Two-sided Dirac bounds for an inner electron in a screened Cn atom

In the continuum in three dimensions (ħ = c = 1, unit mass), the radial Dirac equations are G′ + κG/r = (1 + E − V)F and F′ − κF/r = (1 − E + V)G, with V = −0.818/(r(1 + 0.024r)²). This is a rounded one-electron model for Z = 112, with mc² taken as 511 keV. The less singular solution is taken at r = 0. Bound the lowest level above −1 for κ = −1 (1s1/2), κ = −2 (2p3/2) and κ = 1 (2p1/2). Errors are relative to the binding energy 1 − E.

Bounds are rounded outwards (lower ones down, upper ones up). Errors come from the printed numbers.

Eliminating F shows that Q = ∫[(G′ + κG/r)²/(1 + E − V) + (1 − E + V)G²] dr vanishes on an eigenfunction. Its denominator is positive for E > −1, as V ≤ 0. Completing the square with any guess y(r) for −F/G gives Q ≥ ∫(1 + y²)(L − E)G² dr, where L = V + (1 − y² + y′ − 2κy/r)/(1 + y²). So E ≥ inf L. Since Q falls as E rises, any G with Q < 0 at a trial energy under 1 puts a level below it (Talman's minimax). Averages are taken in G². From a simple start, and with coefficients from convex optimization, each step adds the term that does best and can be rounded and proved in interval arithmetic, with near ties going to the shorter formula. A few of the others, picked by rank, are compared with it, using unrounded and uncertified optima. The tables give L at a few radii, the lower bound's error, and the time to round and prove it. Errors are measured from the middle of a validated node count's interval.

Take κ = −1 (1s1/2). As V ≥ −0.818/r, E ≥ √(1 − 0.818²) ≥ 0.575 (9.7%).
1. With y = 0.52, L = V + (0.7296 + 1.04/r)/1.2704 ≥ 0.574, tightest at r = ∞.
2. Adding 1/(5 + r) removes 92% of the error. That gain would be 99% as large with e^(−0.2r) and 23% with r/√(0.04 + r²). With y = 0.492 + 0.15/(5 + r), y′ + 2y/r = 0.984/r + 0.15(10 + r)/(r(5 + r)²) and L ≥ 0.6097, tightest at r ≈ 0.59.
3. Adding r e^(−0.2r) removes 98% of the error. That gain would be 93% as large with e^(−0.5r) and 37% with r/(0.04 + r²). With y = 0.49 + 0.1467/(5 + r) + 0.00466r e^(−0.2r), y′ + 2y/r = 0.98/r + 0.1467(10 + r)/(r(5 + r)²) + 0.000932(15 − r)e^(−0.2r) and L ≥ 0.612678, tightest at r ≈ 0.35 and 1.7.
A node count gives 0.61272778 < E < 0.61272779.
step | L(0.1) | L(0.47) | L(1.1) | L(2.2) | L(4) | error | time
1 | 0.620 | 0.614 | 0.613 | 0.611 | 0.609 | 10% | 20 ms
2 | 0.6262 | 0.6100 | 0.6110 | 0.6149 | 0.6192 | 0.78% | 0.1 s
3 | 0.612868 | 0.612685 | 0.612695 | 0.612697 | 0.613266 | 0.013% | 0.1 s
G = r e^(−1.2r) has ⟨V⟩ ≈ −0.94401 and ⟨1.2²/(1.649 − V)⟩ ≈ 0.59194, whose sum is below −0.351, so E ≤ 0.649 (9.4%). G = r^0.57 e^(−0.81r) has ⟨V⟩ ≈ −1.124916605 and ⟨(0.43/r + 0.81)²/(1.612737 − V)⟩ ≈ 0.737653101, whose sum is below −0.387263, so E ≤ 0.612737 (0.0024%). The Schrödinger equation gives about 0.7023, rest mass included, which these bounds exclude even without the node count.

Take κ = −2 (2p3/2). As V ≥ −0.818/r, E ≥ √(1 − (0.818/2)²) ≥ 0.9125 (59%).
1. With y = 0.214, L = V + (0.954204 + 0.856/r)/1.045796 ≥ 0.9124, tightest at r = ∞.
2. Adding 1/(20 + r) removes 99% of the error. That gain would be 99% as large with e^(−0.05r). With y = 0.1686 + 0.97/(20 + r), y′ + 4y/r = 0.6744/r + 0.97(80 + 3r)/(r(20 + r)²) and L ≥ 0.94466, tightest at r ≈ 4.5.
3. Adding e^(−0.1r) removes 97% of the error. That gain would be 99% as large with r e^(−0.05r). With y = 0.156 + 1.657/(20 + r) − 0.02473e^(−0.1r), y′ + 4y/r = 0.624/r + 1.657(80 + 3r)/(r(20 + r)²) + 0.002473(r − 40)e^(−0.1r)/r and L ≥ 0.945071, tightest at r ≈ 3.2 and 8.6.
A node count gives 0.94508356 < E < 0.94508357.
step | L(1) | L(3.2) | L(5.5) | L(8.7) | L(10) | error | time
1 | 0.9508 | 0.9477 | 0.9452 | 0.9422 | 0.9411 | 60% | 10 ms
2 | 0.95086 | 0.94488 | 0.94473 | 0.94521 | 0.94540 | 0.77% | 90 ms
3 | 0.945382 | 0.945073 | 0.945078 | 0.945071 | 0.945076 | 0.023% | 0.2 s
G = r² e^(−0.43r) has ⟨V⟩ ≈ −0.1433441 and ⟨0.43²/(1.94536 − V)⟩ ≈ 0.0887008, whose sum is below −0.05464, so E ≤ 0.94536 (0.50%). G = r^1.79 e^(−0.386r) has ⟨V⟩ ≈ −0.143966193 and ⟨(0.21/r + 0.386)²/(1.9450875 − V)⟩ ≈ 0.089053639, whose sum is below −0.0549125, so E ≤ 0.9450875 (0.0072%).

Take κ = 1 (2p1/2).
1. With y = −1.92 + 2.1r/(0.5 + r), y′ − 2y/r = 3.84/r − 4.2(1 + 4r)/(1 + 2r)² and L ≥ 0.8974, tightest at r ≈ 2.8.
2. Adding e^(−0.5r) removes 85% of the error. That gain would be 94% as large with r/(0.2 + r). With y = −1.63 + 1.799r/(0.5 + r) − 0.295e^(−0.5r), y′ − 2y/r = 3.26/r − 3.598(1 + 4r)/(1 + 2r)² + 0.1475(4 + r)e^(−0.5r)/r and L ≥ 0.9181, tightest at r ≈ 1.5 and 5.2.
3. Adding 1/(0.2 + r) removes 75% of the error. That gain would be 94% as large with e^(−5r). With y = −2.6 + 2.802r/(0.5 + r) − 0.114e^(−0.5r) + 0.205/(0.2 + r), y′ − 2y/r = 5.2/r − 5.604(1 + 4r)/(1 + 2r)² + 0.057(4 + r)e^(−0.5r)/r − 1.025(2 + 15r)/(r(1 + 5r)²) and L ≥ 0.92091, tightest at r ≈ 1.6 and 4.4.
A node count gives 0.921843 < E < 0.921844.
step | L(0.5) | L(1.8) | L(3.7) | L(6.5) | L(10) | error | time
1 | 1.1193 | 0.9102 | 0.9006 | 0.9162 | 0.9276 | 31% | 0.1 s
2 | 0.9692 | 0.9191 | 0.9195 | 0.9193 | 0.9266 | 4.8% | 0.2 s
3 | 0.92375 | 0.92106 | 0.92101 | 0.92185 | 0.92506 | 1.2% | 0.3 s
G = r² e^(−0.57r) has ⟨V⟩ ≈ −0.199182 and ⟨(3/r − 0.57)²/(1.9304 − V)⟩ ≈ 0.129578, whose sum is below −0.0696, so E ≤ 0.9304 (11%). G = r^1.08 e^(−0.36r) has ⟨V⟩ ≈ −0.2386582 and ⟨(2.08/r − 0.36)²/(1.92259 − V)⟩ ≈ 0.1612389, whose sum is below −0.07741, so E ≤ 0.92259 (0.96%).

Without the node counts, the best bounds above put E(−2) − E(−1) between 169.822 and 169.862 keV, and E(1) − E(−2) between −12.36 and −11.48 keV, which fixes the sign of this spin–orbit splitting.